Closed-form bounds for [4]radialene in the Hubbard model

The molecule is C₈H₈, with the SMILES C=C1C(=C)C(=C)C1=C. Its eight carbons, numbered in that order, have one π orbital each, and the eight bonds are 1–2–3–4, 5–6, 7–8, 2–7, 3–5 and 5–7. The Hamiltonian is H = −t Σ hᵢⱼ + U Σ nᵢ↑nᵢ↓, where hᵢⱼ = Σσ (c†ᵢσ cⱼσ + h.c.) hops along a bond. Here t = 1 and U = 12, so energies are in units of t.

We bracket E₀, the lowest energy of this finite lattice model with eight π electrons, from the bond graph and its spectrum. Working figures are rounded, while bounds come from interval arithmetic.

Bounds are rounded outwards (lower ones down, upper ones up), and working figures to the nearest. Gaps and percentages come from the printed bounds.

The graph is bipartite, with the four atoms 1, 3, 6 and 7 on one sublattice and four on the other, so by Lieb's theorem the ground state has spin 0. Its adjacency matrix A has no zero eigenvalues, and the eigenvalues are ±x, where y = x² solves y⁴ − 8y³ + 14y² − 8y + 1 = 0. So x = 2.41421, 1 (twice) and 0.41421. Dropping the repulsion gives E₀ ≥ −2Σx ≥ −9.657.

Langer and Mattis's bound splits H − 24 by spin, into two copies of Tσ + 3Σsᵢ(nᵢσ − ½), where Tσ is one spin's hopping and sᵢ = 2nᵢ,−σ − 1 = ±1 is conserved. With s the diagonal matrix of those signs, each is at least −½tr√(A² + 9 − 3(As + sA)). Changing sign on one sublattice reverses only the last term, so by concavity it can be dropped:
E₀ ≥ 24 − tr√(A² + 9) ≈ 24 − 2(3.8508 + 2×3.1623 + 3.0285) = −2.4078, and the certified bound is E₀ ≥ −2.408.

Counting closed walks avoids the eigenvalues. From tr A² = 16, Jensen's inequality gives E₀ ≥ 24 − 8√(2 + 9) ≥ −2.533. The graph has eight bonds, 12 two-bond paths, 16 three-bond paths, four three-armed stars, one 4-cycle and four tailed 4-cycles, so tr A⁴ = 2×8 + 4×12 + 8×1 = 72 and tr A⁶ = 2×8 + 12×12 + 6×16 + 12×4 + 48×1 + 12×4 = 400. The Gauss rule with these moments of y = x² has nodes at the roots of 5y² − 32y + 19, 0.662 and 5.738, with weights 5.891 and 2.109. It can only overestimate √(y + 9), whose fourth derivative is negative, so E₀ ≥ −2.408, which recovers 100% of the 0.125 that Jensen lost at these digits.

For upper bounds, let the two spins fill the negative levels of −A with opposite staggered potentials ±Δ. At Δ = 5.8, with ω = √(x² + Δ²), each eigenvalue ±x contributes −x²/ω to the hopping energy and Δ/ω to the total staggered moment.

x | eigenvalues | ω | x²/ω | Δ/ω
2.41421 | 2 | 6.28239 | 0.92774 | 0.92322
1.00000 | 4 | 5.88558 | 0.16991 | 0.98546
0.41421 | 2 | 5.81477 | 0.02951 | 0.99746

The hopping energy is −2.59414, and the moment per atom is m = 0.972900. Each atom's double occupancy is (1 − mᵢ²)/4, and uneven moments only lower the total, so this spin-density wave's repulsion is at most 24(1 − m²) ≈ 1.28317, and E₀ ≤ −1.310. A self-consistent unrestricted determinant reaches −1.315, with |n↑ − n↓| = 0.99 (1, 4, 6, 8) and 0.96 (2, 3, 5, 7) on the atoms in brackets.

A product of singlets puts the two-electron ground state on 1–2, 3–4, 5–6 and 7–8 (6 − √40 = −0.3246 each). The other four bonds average to zero, so E₀ ≤ −1.298.

With the unrestricted determinant, −2.408 ≤ E₀ ≤ −1.315, a gap of 83% of that state's binding energy from separate atoms. The ground state is also a trial state at any other U′, with energy E₀ + (U′ − 12)D, where D = Σ⟨nᵢ↑nᵢ↓⟩. Langer and Mattis's bound is −4.230 at U′ = 5.5 and −0.782 at U′ = 40.5, so (−0.782 + 1.315)/28.5 ≤ D ≤ (−1.315 + 4.230)/6.5. The mean double occupancy D/8 therefore lies between 0.002 and 0.057.